Torsional levels of 1,2-dichlorodisilane

Let φ be the Cl–Si–Si–Cl dihedral angle of 1,2-dichlorodisilane (SMILES Cl[SiH2][SiH2]Cl). In cm⁻¹, on 2π-periodic functions,

H = −(d/dφ)F(d/dφ) + V, F = 0.533 + 0.109 cos φ + 0.069 cos 2φ + 0.024 cos 3φ,
V = 311 + 104 cos φ − 4 cos 2φ + 206 cos 3φ + 3 cos 4φ.

V was fitted to MP2/def2-TZVP energies along a relaxed scan (rms error 0.9 cm⁻¹), and F to the inverse reduced moment of inertia; the rounded numbers define H. Let E₀ < E₁ < … be the levels whose states are even in φ. Bound the ground level E₀ and the spacings above it, and find what they prove about the shape of 1,2-dichlorodisilane. All claims are about this model, not about experiment.

Bounds, including derived ones, the tabulated min U and any figure marked "at least", are rounded outwards (lower ones down, upper ones up). Percentages come from the printed numbers.

Between 0° and 180°, V peaks at 0° (620.0) and 117° (468.7). The well at 62° has V = 156.042 and V″ = 1800.17, so its harmonic quantum is √(2·0.520657·1800.17) = 43.296 and its harmonic ground level 177.690. The well at 180° has V = 0.000 and V″ = 1926.00, so its harmonic quantum is √(2·0.469000·1926.00) = 42.504 and its harmonic ground level 21.252.

For any S(φ), Barta's inequality with exp S gives E₀ ≥ min U, where U = V − (FS′)′ − FS′². A cosine series S makes U a polynomial in cos φ, whose minimum is checked by Sturm's theorem.

S = −18.7 cos φ gives U ≈ 223.8 + 87.2 cos φ + 75.5 cos 2φ + 209.4 cos 3φ + 8.1 cos 4φ + 2.1 cos 5φ, with the minima 10.2 at 65° and 8.8 at 180°.

S = −24.44 cos φ + 5.0934 cos 2φ gives a U with the minima 21.02240 at 78° and 21.01526 at 174°.

S = −24.36103 cos φ + 5.288596 cos 2φ + 0.077303 cos 3φ gives a U with the minima 21.249880 at 79°, 21.020434 at 169° and 21.020433 at 180°.

cosines in S | best min U found | distance to the upper bound 21.020986, relative to the zero-point energy 21.0 | time
1 | 8.7 | 59% | 70 ms
2 | 21.0152 | 0.028% | 100 ms
3 | 21.02043 | 0.0026% | 200 ms

Excited levels need another argument. Keep cos mφ for m ≤ M. Within the omitted waves H ≥ 0.461m², and only the first 4 of them couple back, so a finite matrix bounds every level from below. That floor passes E₂ only from m ≈ √(177.5/0.461) = 19.6. The upper ends are Ritz values, and the results after this table use M = 42. Rows that would repeat the one above are left out.

M | E₀ | E₂ | time
6 | [−46, 43] | [11, 262] | 6 ms
12 | [3, 23] | [53, 179] | 10 ms
18 | [20.94, 21.06] | [119, 178] | 10 ms
24 | [21.02080, 21.02115] | [177.458, 177.472] | 20 ms
30 | [21.020985, 21.020986] | [177.471756, 177.471758] | 20 ms
36 | [21.020985, 21.020986] | [177.471757, 177.471758] | 30 ms

In this table Barta's bound with 3 cosines is passed at M = 24. The lowest harmonic level, 21.252, is too high by at least 0.23.

With E₁ in [103.0479, 103.0480], the spacing E₁ − E₀ is 82.026 to 82.028. The same truncation works in the other sector, where the bounds are subtracted before rounding. Among sin mφ, the lowest level is 41.520 to 41.521 above E₀. E₀ is about 447.7 below the lowest peak, at 117°.

Which levels belong to the well at 62°? A Ritz vector's residual, over the certified distance to the neighbouring levels, bounds the error in any probability (Davis–Kahan), here by 2×10⁻⁶. The weights from 0° to 117°, with its symmetric images, are:

level | energy | weight
E₀ | [21.020985, 21.020986] | ≤ 0.001
E₁ | [103.0479, 103.0480] | ≤ 0.001
E₂ | [177.471757, 177.471758] | ≥ 0.999

So E₂ is the first of these levels to lie mostly in that range, and it is below the well's rim, 468.7. That conformer of 1,2-dichlorodisilane is 156.45 to 156.46 cm⁻¹ above the ground level. Against the well at 180°, the minima alone would say 156.04, and the harmonic levels 156.44.

Gaps and ratios use the printed bounds unless stated. Intermediate decimals and uncertified values are each rounded from full precision.